The 4sσ level of LiH³⁺ at R = 12 bohr

An electron in ℝ³ has H = −½Δ − 3/r_A − 1/r_B in atomic units, with A and B fixed 12 apart. In ξ = (r_A+r_B)/12 and η = (r_B−r_A)/12, 4sσ has axial angular momentum m = 0, 3 nodes in ξ and no node in η. We enclose the 4sσ eigenvalue E.

Bounds are rounded outwards (lower ones down, upper ones up). Gaps and percentages come from the printed numbers, unless stated otherwise.

At R = 0 the level is the 4s state of charge 4, at −1/2. At large R, 4sσ becomes A's n = 4 parabolic state with n₁ = 3, n₂ = 0, at −9/32. The multipole series −9/32 − 1/R + 6/R² − 104/(3R³) estimates −0.3430, without proof.

With E = −(1/72)p², 2r_Ar_B(H−E) splits into
X = −∂(ξ²−1)∂ + p²(ξ²−1) − 48ξ on ξ > 1 and Y = −∂(1−η²)∂ + p²(1−η²) − 24η on |η| < 1.
Let α be X's fourth eigenvalue, and β Y's lowest. Both grow with p, and they cancel at the p of 4sσ. So any p and λ with α ≥ λ ≥ −β prove E ≥ −(1/72)p², and the reverse inequalities prove the reverse.

For a lower bound take p = 4.97 and λ = 13.5, and put ν = 48/2p = 2400/497 and x = 9.94(ξ−1). Expand in Laguerre functions, f = e^(−x/2) Σ cₖLₖ(x). X is the diagonal 19.88(k+1/2) − ν(ν−1) − 48, plus D†D with D = x d/dx + x/2 − 1903/497. D†D is a sum of squares that link neighbouring k. Dropping the squares that reach k ≥ 5 can only lower X − 13.5. It leaves a diagonal tail ≥ 29.3 and this form, exact in the proof and rounded here:
−70.05c₀² − 50.17c₁² − 30.29c₂² − 10.41c₃² + 9.470c₄² + (3.829c₀ + c₁)² + (2.829c₁ + 2c₂)² + (1.829c₂ + 3c₃)² + (0.8290c₃ + 4c₄)².
Gaussian elimination, here and below on the exact form, gives the pivots −55.4 (c₀), −40.9 (c₁), −22.2 (c₂), 0.636 (c₃), 8.17 (c₄). Each negative one counts an eigenvalue under λ, and with 3 negative pivots, α ≥ 13.5.

On series Σ (2l+1)uₗPₗ(η) of Legendre polynomials, Y + 13.5 has the form Σ [(2l+1)(l²+l−10.5)uₗ² + 24(l+1)(uₗ−uₗ₊₁)² + 24.7009(l+1)(l+2)(uₗ−uₗ₊₂)²/(2l+3)]. Dropping the squares that reach l ≥ 6 leaves a tail ≥ 31.5 and this symmetric 6×6 band matrix:
l | diagonal | to l+1 | to l+2 | pivot
0 | 29.97 | −24 | −16.47 | 30.0
1 | 76.14 | −48 | −29.64 | 56.9
2 | 156.3 | −72 | −42.34 | 81.5
3 | 263.0 | −96 | −54.89 | 115
4 | 343.8 | −120 | – | 127
5 | 389.4 | – | – | 73.7
With no negative pivot, β ≥ −13.5 and E ≥ −(1/72)(4.97)² ≥ −0.3431.

For an upper bound keep every square, but set the coefficients with k ≥ 5 or l ≥ 6 to zero, which can only raise α and β. At p = 4.9, λ = 12.5 and ν = 240/49, X − 12.5 gives
−69.79c₀² − 50.19c₁² − 30.59c₂² − 10.99c₃² + 8.608c₄² + (3.898c₀ + c₁)² + (2.898c₁ + 2c₂)² + (1.898c₂ + 3c₃)² + (0.8980c₃ + 4c₄)² + (−0.1020c₄)²,
with pivots −54.6 (c₀), −40.5 (c₁), −22.2 (c₂), 0.277 (c₃), −21.9 (c₄), so α < 12.5. Y + 12.5 gives Σ [(2l+1)(l²+l−11.5)uₗ² + 24(l+1)(uₗ−uₗ₊₁)² + 24.01(l+1)(l+2)(uₗ−uₗ₊₂)²/(2l+3)], which is about −62 at (u₀, u₁, u₂, u₃, u₄, u₅) = (11, 9, 6, 4, 2, 1). So β < −12.5 and E < −0.3334.

Keeping N Laguerre and L Legendre terms, and tuning p, gives these bounds on E. The spreads are the distances between the two bounds on α, and on β, at the true p.
N | L | α spread | β spread | lower | upper | gap/(−E) | time
0 | 0 | – | – | −0.501 | none | – | 8 ms
5 | 2 | 0.0003 | 22 | −0.409 | −0.272 | 41% | 10 ms
5 | 4 | 0.0003 | 6 | −0.369 | −0.327 | 12% | 10 ms
5 | 6 | 0.0003 | 0.6 | −0.3406 | −0.3365 | 1.2% | 10 ms
5 | 8 | 0.0003 | 0.02 | −0.33719 | −0.33707 | 0.036% | 10 ms
5 | 10 | 0.0003 | 0.0002 | −0.3370917 | −0.3370888 | 0.00086% | 9 ms
6 | 12 | 3×10⁻⁶ | 8×10⁻⁷ | −0.337089749 | −0.337089724 | 7.4×10⁻⁶% | 10 ms
The first row, with no squares, solves 14p + 24/p − 576/p² = 72. With long cuts but one whole group of squares omitted, the bound is −0.404 without D†D (20% too low), −0.371 without p²(1−η²) (10% too low) and −0.353 without 24(1−η) (4.7% too low). The estimate −0.3430 was 1.8% too low.

Uncertified, the eigenfunctions of X and Y for 4sσ have ⟨ξ⟩ = 1.660, ⟨ξ²⟩ = 3.055, ⟨η⟩ = 0.912 and ⟨η²⟩ = 0.839. So ⟨1/r_A⟩ = (1/6)(1.660 + 0.912)/(3.055 − 0.839) = 0.193, ⟨1/r_B⟩ = (1/6)(1.660 − 0.912)/(3.055 − 0.839) = 0.0563. Their unrounded values give ⟨−½Δ⟩ = 0.299 and, by the virial theorem, dE/dR = 0.0032.

Changing the number of η nodes from 0, cuts that reach a gap of 0.01% before rounding give:
level | ξ, η nodes | p | N | L | E
4sσ | 3, 0 | 4.9 | 5 | 9 | [−0.33711, −0.33708]
5pσ | 3, 1 | 4.1 | 6 | 10 | [−0.23631, −0.23629]
6dσ | 3, 2 | 3.6 | 6 | 11 | [−0.18380, −0.18378]
7fσ | 3, 3 | 3.4 | 7 | 11 | [−0.15755, −0.15754]
8gσ | 3, 4 | 3.2 | 7 | 11 | [−0.14078, −0.14077]